Ground state of a quantum tree with three Dirichlet ends

The wires are AB, AC, BD, BE, EF, EG, EH, HI, HJ, HK, JL, JM, AO, GO, GO of length 1. On each, the Hamiltonian is −d²/dx². At an end marked O, ψ = 0. At the vertices A to M, ψ is continuous and its outgoing slopes add up to zero. Bound the lowest level λ₁.

Bounds are rounded outwards (lower ones down, upper ones up), and the tabulated energies are rounded up. Gaps come from the printed bounds.

The total length is 15, and cutting AC, BD, EF, EH, HI, HJ, HK, JL or JM would isolate a part from O, so rearrangement onto an interval with one free end gives λ₁ ≥ π²/900 ≥ 0.0109.

The torsion function w solves −w″ = 1. Its vertex values, named after the vertices, obey Σ(own − neighbour's)/ℓ = Σℓ/2, summed over a vertex's wires, of lengths ℓ:

6A − 2B − 2C = 3
−2A + 6B − 2D − 2E = 3
−2A + 2C = 1
−2B + 2D = 1
−B + 4E − F − G − H = 2
−2E + 2F = 1
−2E + 6G = 3
−E + 4H − I − J − K = 2
−2H + 2I = 1
−2H + 6J − 2L − 2M = 3
−2H + 2K = 1
−2J + 2L = 1
−2J + 2M = 1

So (A, B, C, D, E, F, G, H, I, J, K, L, M) = (11, 18, 12, 19, 21, 22, 8, 32, 33, 37, 33, 38, 38)/2.

wire | ℓ | w, with x from the first end | maximum | ∫w | ∫w²
AB | 1 | 11/2 + 4x − x²/2 | 9 at B | 22/3 | 54.800
AC | 1 | 11/2 + x − x²/2 | 6 at C | 35/6 | 34.050
BD | 1 | 9 + x − x²/2 | 19/2 at D | 28/3 | 87.133
BE | 1 | 9 + 2x − x²/2 | 21/2 at E | 59/6 | 96.883
EF | 1 | 21/2 + x − x²/2 | 11 at F | 65/6 | 117.383
EG | 1 | 21/2 − 6x − x²/2 | 21/2 at E | 22/3 | 57.300
EH | 1 | 21/2 + 6x − x²/2 | 16 at H | 40/3 | 180.300
HI | 1 | 16 + x − x²/2 | 33/2 at I | 49/3 | 266.800
HJ | 1 | 16 + 3x − x²/2 | 37/2 at J | 52/3 | 300.967
HK | 1 | 16 + x − x²/2 | 33/2 at K | 49/3 | 266.800
JL | 1 | 37/2 + x − x²/2 | 19 at L | 113/6 | 354.717
JM | 1 | 37/2 + x − x²/2 | 19 at M | 113/6 | 354.717
AO | 1 | 11/2 − 5x − x²/2 | 11/2 at A | 17/6 | 10.550
GO | 1 | 4 − 7x/2 − x²/2 | 4 at G | 25/12 | 5.675
GO | 1 | 4 − 7x/2 − x²/2 | 4 at G | 25/12 | 5.675

For a positive function, the least value of −w″/w is a lower bound (Barta), so λ₁ ≥ 1/max w ≥ 0.05263. As a trial state, w gives λ₁ ≤ ∫w/∫w² ≈ 158.500/2193.75, at most 0.07226.

A bound on λ₂ comes from the trace of the Green function. Between vertices it is the inverse R of the conductance matrix, and 9R has the lower triangle

A: 7
B: 5 10
C: 7 5 16
D: 5 10 5 19
E: 3 6 3 6 9
F: 3 6 3 6 9 18
G: 1 2 1 2 3 3 4
H: 3 6 3 6 9 9 3 18
I: 3 6 3 6 9 9 3 18 27
J: 3 6 3 6 9 9 3 18 18 27
K: 3 6 3 6 9 9 3 18 18 18 27
L: 3 6 3 6 9 9 3 18 18 27 18 36
M: 3 6 3 6 9 9 3 18 18 27 18 27 36

Setting ψ = 0 at all vertices lowers no level, and reduces Σ1/λₙ by T = Σℓ(Rᵤᵤ + Rᵤᵥ + Rᵥᵥ)/3 = (22 + 30 + 39 + 25 + 36 + 16 + 36 + 63 + 63 + 63 + 90 + 90 + 7 + 4 + 4)/27 = 196/9. It leaves the lowest levels π² and π². So 1/λ₁ ≤ T + 1/π², or λ₁ ≥ 0.04570, and 1/λ₂ ≤ T + 2/π² − 1/0.07226, or λ₂ ≥ 0.122.

The energy of w is 158.500/2193.75 ≈ 0.0722507, and its variance is 15/2193.75 − 0.0722507² ≈ 0.00161744. Temple's bound is 0.0722507 − 0.00161744/(0.122 − 0.0722507), so λ₁ ≥ 0.03973, no better than Barta's 0.05263. Each further step solves −v″ = w and replaces w by v. The table gives its energy and variance, and Temple's bound both with λ₂ ≥ 0.122 and with λ₂ ≥ 0.34, which an exact count of levels proves.

step | upper | variance | lower, with 0.122 | with 0.34 | smaller gap/upper | time so far
1 | 0.0722508 | 0.00161744 | 0.03973 | 0.06620 | 8.4% | <1 ms
2 | 0.06938 | 3.13×10⁻⁵ | 0.06878 | 0.06926 | 0.17% | 3 ms
3 | 0.06926769 | 1.27×10⁻⁶ | 0.0692436 | 0.0692629 | 0.0069% | 6 ms
4 | 0.06926321 | 5.24×10⁻⁸ | 0.06926221 | 0.06926301 | 0.00029% | 8 ms